Bosons with frustrated hopping on the face-centred cubic lattice at fixed chemical potential: moment bootstrap

Each site of the infinite face-centred cubic lattice holds any number of bosons, n = b†b. A site has 12 neighbours.
H = Σ_⟨ij⟩ (b_i†b_j + h.c.) + 10 Σ n_i(n_i − 1) − 27 Σ n_i.
Bound e, the lowest energy per site over all particle numbers.

Bounds and proved ranges are rounded outwards (lower ends down, upper ends up). Gaps come from the rounded bounds.

For a first lower bound, dropping (b_i + b_j)†(b_i + b_j) ≥ 0 from every bond leaves 10n(n − 1) − 39n on each site. For n = 0, 1, 2, … this convex function starts 0, −39, −58, −57, −36, so e ≥ −58.

Trial states give the upper bounds −35.45 from a mean-field product with ⟨n⟩ = 1.96 and |⟨b⟩| = 1.05; −35.61 from a product of clusters of 4 sites.

The bootstrap works with the moments of a large periodic lattice's ground state, which stays a ground state when averaged over the space group, complex conjugation and the global phase. Let 1 be a neighbour of site 0, and average over the choices. Then
e = −27⟨n⟩ + 10⟨b†²b²⟩ + 12⟨b₀†b₁⟩.
Minimizing this under constraints that the ground state obeys gives a lower bound. For any operators O, the matrix ⟨O†O′⟩ is positive (positivity), and ⟨[H, O]⟩ = 0 (stationarity). As no O can lower the energy, the matrix G(O, O′) = ½⟨O†[H, O′] + O′†[H, O]⟩ is positive too (stability). For example,
G(b, b) = 27⟨n⟩ − 20⟨b†²b²⟩ − 12⟨b₀†b₁⟩
G(b†, b†) = −27 + 13⟨n⟩ + 20⟨b†²b²⟩ + 12⟨b₀†b₁⟩
G(n, n) = −12⟨b₀†b₁⟩
G(b², b²) = 34⟨b†²b²⟩ − 40⟨b†³b³⟩ − 24⟨b₀†²b₀b₁⟩
G(b†b², b†b²) = 7⟨b†²b²⟩ − 33⟨b†³b³⟩ − 20⟨b†⁴b⁴⟩ − 24⟨b₀†²b₀b₁⟩ − 12⟨b₀†³b₀²b₁⟩
G(b†², b†²) = −68 + 104⟨n⟩ + 206⟨b†²b²⟩ + 40⟨b†³b³⟩ + 48⟨b₀†b₁⟩ + 24⟨b₀†²b₀b₁⟩
G(b, b†b²) = 7⟨b†²b²⟩ − 20⟨b†³b³⟩ − 12⟨b₀†²b₀b₁⟩

The first rung is positivity for the operators 1, b₀², b₀³, and b, b† and n on site 0 and its 12 neighbours. Later rungs add stationarity and stability, which grow with the moments in use, and these groups of operators with their adjoints (not counting any that the first rung has):
hops (24 operators): b_i†b_j, n_j on bonds at site 0
cubics (122 operators): b_i, n_i b_i, n_i b_j, b_i†b_j² on the hops' bonds
pairs (49 operators): b_i², b_i b_j there
quartics (73 operators): b_i†²b_i², b_i†²b_i b_j, n_i n_j there
integers: ⟨O†(n₀ − m)(n₀ − m − 1)O′⟩ is positive, for m = 0…3 and O of degree 2 or less
Each dual certificate is checked in interval arithmetic. Its residual is controlled by a priori bounds ⟨b†ᵏbᵏ⟩ ≤ 3.0, 5.8, 9.2, 12, … for k = 1, 2, …, which follow from G(bᵏ, bᵏ) ≥ 0.

Each row keeps the earlier constraints. Where there was a choice, the first column shows the gap that each candidate would leave, and the best was taken. Gaps to −35.61 are relative to the size of the best trial state's hopping energy, which is 4.44.
gap if added | added | moments | largest matrix | e ≥ | gap | seconds (other candidates excluded)
– | first rung | 11 | 14 | −42.03 | 145% | 0.03
– | stationarity and stability | 19 | 14 | −42.03 | 145% | 0.03
hops 70%, cubics 113%, pairs 145%, quartics 126%, integers 144% | hops | 117 | 38 | −38.74 | 70% | 0.2
cubics 62%, pairs 67%, quartics 49%, integers 70%* | quartics | 320 | 111 | −37.79 | 49% | 0.9
cubics 43%, pairs 49%, integers 49% | cubics | 913 | 111 | −37.54 | 43% | 12
pairs 43%, integers 43% | pairs | 913 | 111 | −37.54 | 43% | 15
– | integers | 913 | 111 | −37.53 | 43% | 17
The last rung has 40 stationarity equations. Its gap is 77% without stability, 62%* without quartics, 50% without hops, 49% without cubics, 44% without stationarity and still 43% without pairs or without integers. An asterisk means that the solver stalled short of the optimum, and the entry is the best that was certified with those constraints or some of them.

Some optimal moments of the first and last rungs follow. They are uncertified, and quantities at an optimum use their unrounded values. Extremizing a moment on the last rung, with the energy held below the best trial state's, proves a range for it. A dash marks a first-rung moment that isn't in e, or a range that wasn't calculated.
moment | first rung | last rung | proved range
⟨n⟩ | 2.05 | 1.97 | 1.65 to 2.23
⟨b†²b²⟩ | 2.15 | 2.14 | 1.34 to 2.98
⟨b₀†b₁⟩ | −0.68 | −0.48 | −0.58 to −0.17
⟨n₀n₁⟩ | – | 3.863 | –
⟨b†³b³⟩ | – | 0.614 | –
At the last optimum, G(b, b†b²)² ≤ G(b, b) G(b†b², b†b²) reads 11.2² ≤ 16.1 × 15.7. The bounds leave open whether the density is exactly 2. In all, −37.53 ≤ e ≤ −35.61. Fitted to the last rung's moments, the operator A ≈ b₀ + 0.15n₀b₀ − 0.31 Σ_j b_j − 0.0036n₀ Σ_j b_j + 0.48 Σ_j n_j b_j has ⟨A†A⟩ = 0.040 before rounding, against 2.0 for its first term alone, so its square is a nearly tight constraint.

With stationarity, stability, hops, quartics and cubics added, at other chemical potentials:
coefficient of Σ n | e ≥ | trial state's e | ⟨n⟩
−17 | −20.02 | −18.52 | 1.06 to 1.83
−22 | −28.29 | −26.35 | 1.38 to 2.09
−32 | −48.03 | −45.97 | 1.83 to 2.59
−37 | −59.79 | −57.54 | 2.09 to 2.84